The third electron miniband of an InAs/InP superlattice with six layers in 20.5 nm

At zero in-plane momentum, an electron's envelope u(z) has H = −(d/dz) p (d/dz) + V, with p = (38.1/m) meV nm² for a relative mass m. These model layers repeat without end:

layer | material | d (nm) | V (meV) | m
1 | InP | 3 | 600 | 0.08
2 | InAs | 4 | 0 | 0.023
3 | InP | 3 | 600 | 0.08
4 | InAs | 3 | 0 | 0.023
5 | InP | 3.5 | 600 | 0.08
6 | InAs | 4 | 0 | 0.023

Enclose miniband 3 for all Bloch vectors, in meV.

All bounds are rounded outwards (lower ones down, upper ones up). Widths, gaps and percentages come from the printed bounds.

A free (Neumann) cut lets u jump, so it can only lower the levels. A hard (Dirichlet) one forces u = 0, and can only raise them. Neither leaves any dependence on the Bloch vector. Cutting all six interfaces leaves boxes with levels V + p(jπ/d)², from j = 0 if free and j = 1 if hard. Here p ≈ 476.3, 1657, 476.3, 1657, 476.3, 1657 and pπ²/d² ≈ 522.3, 1022, 522.3, 1817, 383.7, 1022. Rounded outwards, the free levels start 0, 0, 0, 600 and the hard ones 984, 1022, 1022, 1123.

Cutting through the middles of layers 1, 3 and 5 leaves three wells.

between layers | lowest free levels ≥ | lowest hard levels ≤
1 and 3 | 172.2, 737.3 | 205.0, 1064.0
3 and 5 | 225.0, 820.1 | 266.5, 1359.9
5 and 1 | 174.8, 726.7 | 201.5, 1032.3

Sorted, these put miniband 3 in [225.0, 266.5] and miniband 4 above 726.7, which proves a gap between them.

Each level is certified by a count. A layer's solution with end values u and w gives ⟨H − E⟩ = a(u² + w²) − 2buw, where q = √(|E − V|/p), a = pq cot qd and b = pq/sin qd (hyperbolic if E < V). Adding these forms gives an exact Schur complement, a cyclic matrix in which neighbouring interfaces couple by −b (the last by +b if u is antiperiodic). So the levels below E number Σ ⌊qd/π⌋, over layers with E > V, plus that matrix's negative pivots (Wittrick–Williams).

By Floquet theory the bottom of miniband 3 is the third periodic level. At E = 246.6, with p and q unrounded in the later columns:

layer | E − V | q | qd | a | b
1 | −353.4 | 0.8614 | 2.584 | 414.95 | 62.26
2 | 246.6 | 0.3858 | 1.543 | 17.56 | 639.38
3 | −353.4 | 0.8614 | 2.584 | 414.95 | 62.26
4 | 246.6 | 0.3858 | 1.157 | 280.30 | 697.90
5 | −353.4 | 0.8614 | 3.015 | 412.23 | 40.34
6 | 246.6 | 0.3858 | 1.543 | 17.56 | 639.38

From the interface before layer 1, the diagonal is 432.51, 432.51, 432.51, 695.25, 692.53, 429.79 and the corner entry −639.38. These rounded entries have pivots 433, 424, −533, 703, −0.77, 258, of the same signs as the exact ones, so the count is 0 + 2 = 2 and the bottom is above 246.6.

The top of miniband 3 is the third antiperiodic level. At E = 247.7:

layer | E − V | q | qd | a | b
1 | −352.3 | 0.8601 | 2.580 | 414.34 | 62.42
2 | 247.7 | 0.3867 | 1.547 | 15.40 | 640.75
3 | −352.3 | 0.8601 | 2.580 | 414.34 | 62.42
4 | 247.7 | 0.3867 | 1.160 | 278.96 | 698.67
5 | −352.3 | 0.8601 | 3.010 | 411.61 | 40.47
6 | 247.7 | 0.3867 | 1.547 | 15.40 | 640.75

From the interface before layer 1, the diagonal is 429.74, 429.74, 429.74, 693.30, 690.57, 427.01 and the corner entry 640.75. These rounded entries have pivots 430, 421, −546, 700, −6.3, −6.8, of the same signs as the exact ones, so the count is 0 + 3 = 3 and the top is below 247.7.

Bisecting on the same count gives the levels for each choice of cut:

cut at | bottom ≥ | top ≤ | excess over the last row's width | time
every interface | 0 | 1022 | 1.0×10⁵% | –
every barrier | 225.0 | 266.5 | 3969% | 0.2 s
middle of layer 1 only | 246.62 | 247.74 | 9.8% | 48 ms on average
middle of layer 2 only | 199 | 749 | 5.4×10⁴% | –
middle of layer 3 only | 233.2 | 258.1 | 2341% | –
middle of layer 4 only | 245 | 752 | 5.0×10⁴% | –
middle of layer 5 only | 238.6 | 254.6 | 1469% | –
middle of layer 6 only | 198 | 752 | 5.4×10⁴% | –
no cut | 246.67 | 247.69 | – | 30 ms

The free cut in layer 3 loses about 13 at the bottom. Adding γu² just after it and subtracting γu² just before it changes nothing in the uncut crystal, but makes the bound 242.58 at γ = 290, 246.67 at γ = 590 and 210.20 at γ = 1200 meV nm. These γ are chosen from the uncut crystal's edge state, as about half, once and twice its p(du/dz)/u ≈ 588 there.

With no cut, the bottom is also at most 246.68 and the top at least 247.68, so the width lies in [1.00, 1.02]. Miniband 2 ends in [195.76, 195.77], so the gap below lies in [50.90, 50.92]. Miniband 4 starts in [751.95, 751.96], so the gap above lies in [504.26, 504.28].